How much charge puts ArH¹⁸⁺'s 4fφ level at −12.5?

An electron in ℝ³ has H = −½Δ − λ(18/r_A + 1/r_B) in atomic units, with A and B fixed 0.2 apart. 4fφ is the lowest level with axial angular momentum 3. We enclose the coupling λ at which its energy is −12.5.

Bounds are rounded outwards (lower ones down, upper ones up), and the denominator ⟨P·WP⟩ is rounded down. Gaps come from the printed bounds.

Put ξ = (r_A+r_B)/0.2, η = (r_B−r_A)/0.2 and ψ = (x+iy)³e^(−0.5ξ)P(ξ,η), with AB along z. Times 2r_Ar_B, the equation becomes LP = λWP, with W = 3.8ξ + 3.4η ≥ 0.4 and
LP = −(ξ²−1)(P_ξξ − P_ξ) − 8ξ(P_ξ − 0.5P) − (1−η²)(P_ηη − 0.25P) + 8ηP_η.
L is symmetric for the weight [(ξ²−1)(1−η²)]³e^(−ξ), under which ξ and η are independent, with ⟨ξ⟩ = 266/37, ⟨ξ²⟩ = 2165/37, ⟨η²⟩ = 1/9, ⟨η⁴⟩ = 1/33, ⟨η⁶⟩ = 5/429 and ⟨η⁸⟩ = 7/1287.

λ is the lowest eigenvalue of this problem, and Temple's bound needs a floor ρ under the second. The values of 1/λ are the eigenvalues of the attraction relative to −½Δ + 12.5. For one charge Z they are (1/5)Z times 1/4 (once), 1/5, 1/6, …, from hydrogen's levels at m = 3. By Weyl's inequality, the sum's second is at most A's second plus B's first. So 1/λ₂ ≤ (18/5)(1/5) + (1/5)(1/4), and ρ = 100/77 will do. Adding the two top ones already gives λ ≥ 20/19.

L acts as
L(1) = 0.25 + 4ξ − 0.25η²,
L(η) = 8.25η + 4ξη − 0.25η³,
L(η²) = −2 + 18.25η² + 4ξη² − 0.25η⁴,
so P = 9 + 4η + η² has LP = 0.25 + 36ξ + 33η + 16ξη + 16η² + 4ξη² − η³ − 0.25η⁴ and WP = 34.2ξ + 30.6η + 15.2ξη + 13.6η² + 3.8ξη² + 3.4η³.
Then ⟨P·LP⟩/⟨P·WP⟩ ≈ 2472.042/2344.889, the mean, is between 1.05422 and 1.05423, so λ ≤ 1.05423. The residual f = LP − 1.05WP is
0.25 + 0.09ξ + 0.87η + 0.04ξη + 1.72η² + 0.01ξη² − 4.57η³ − 0.25η⁴.
Averaged over η, f² is about 0.321 + 0.0762ξ + 0.00848ξ², and its exact coefficients give ⟨f²⟩ ≤ 1.37. The variance is at most ⟨f²/W⟩/⟨P·WP⟩, and W ≥ 0.4 puts that under 1.37/(0.4×2344.889) ≤ 0.00147. Temple's bound, mean − variance/(ρ − mean), is λ ≥ 1.05422 − 0.00147/(100/77 − 1.05423) ≥ 1.0482, still short of 20/19.

Goerisch's device recovers what W ≥ 0.4 wastes: for any polynomial w, ⟨f²/W⟩ ≤ 2⟨fw⟩ − ⟨Ww²⟩ + ⟨(f−Ww)²⟩/0.4. From 3.43 at w = 0, the best w of degrees (0,1) in ξ and η gives 0.414 (λ ≥ 1.05349), (1,2) gives 0.259 (λ ≥ 1.05376), (1,4) gives 0.0732 (λ ≥ 1.05409), (2,6) gives 0.0574 (λ ≥ 1.05411) and (4,8) gives 0.0516 (λ ≥ 1.05412).

At w = 0, dropping any term but the 9 from 9 + 4η + η² leaves [0.46, 1.07] without 4η and [1.026, 1.055] without η².

Lehmann's method maximizes Temple's bound over all P of given degrees in ξ and η, still with ρ = 100/77. The small w has the same degrees as P, and the large w, which the gap refers to, one more in ξ and two more in η. Each row raises whichever degree turns out to help more.
degrees | λ ≥ (small w) | λ ≥ (large w) | λ ≤ | gap/λ | time
(0,0) | 0.504 | 1.037 | 1.061 | 2.3% | 1 ms
(0,1) | 1.03831 | 1.05351 | 1.05435 | 0.080% | 2 ms
(0,2) | 1.053895 | 1.054193 | 1.054223 | 0.0028% | 3 ms
(1,2) | 1.054136 | 1.054210 | 1.054222 | 0.0011% | 8 ms
(1,3) | 1.0542037 | 1.0542157 | 1.0542203 | 0.00044% | 10 ms
(2,3) | 1.0542152 | 1.0542187 | 1.0542202 | 0.00014% | 30 ms
(3,3) | 1.05421803 | 1.05421961 | 1.05422015 | 5.1×10⁻⁵% | 40 ms
(4,3) | 1.05421887 | 1.05421991 | 1.05422015 | 2.3×10⁻⁵% | 80 ms
(5,3) | 1.05421916 | 1.05422002 | 1.05422014 | 1.1×10⁻⁵% | 0.1 s

By scaling, charges 18 and 1 at the distance 0.2λ have the energy (−12.5)/λ². By the virial theorem, distance times energy falls as they part, so ArH¹⁸⁺ at 0.2 has 4fφ above (−12.5)/1.05422 ≥ −11.86.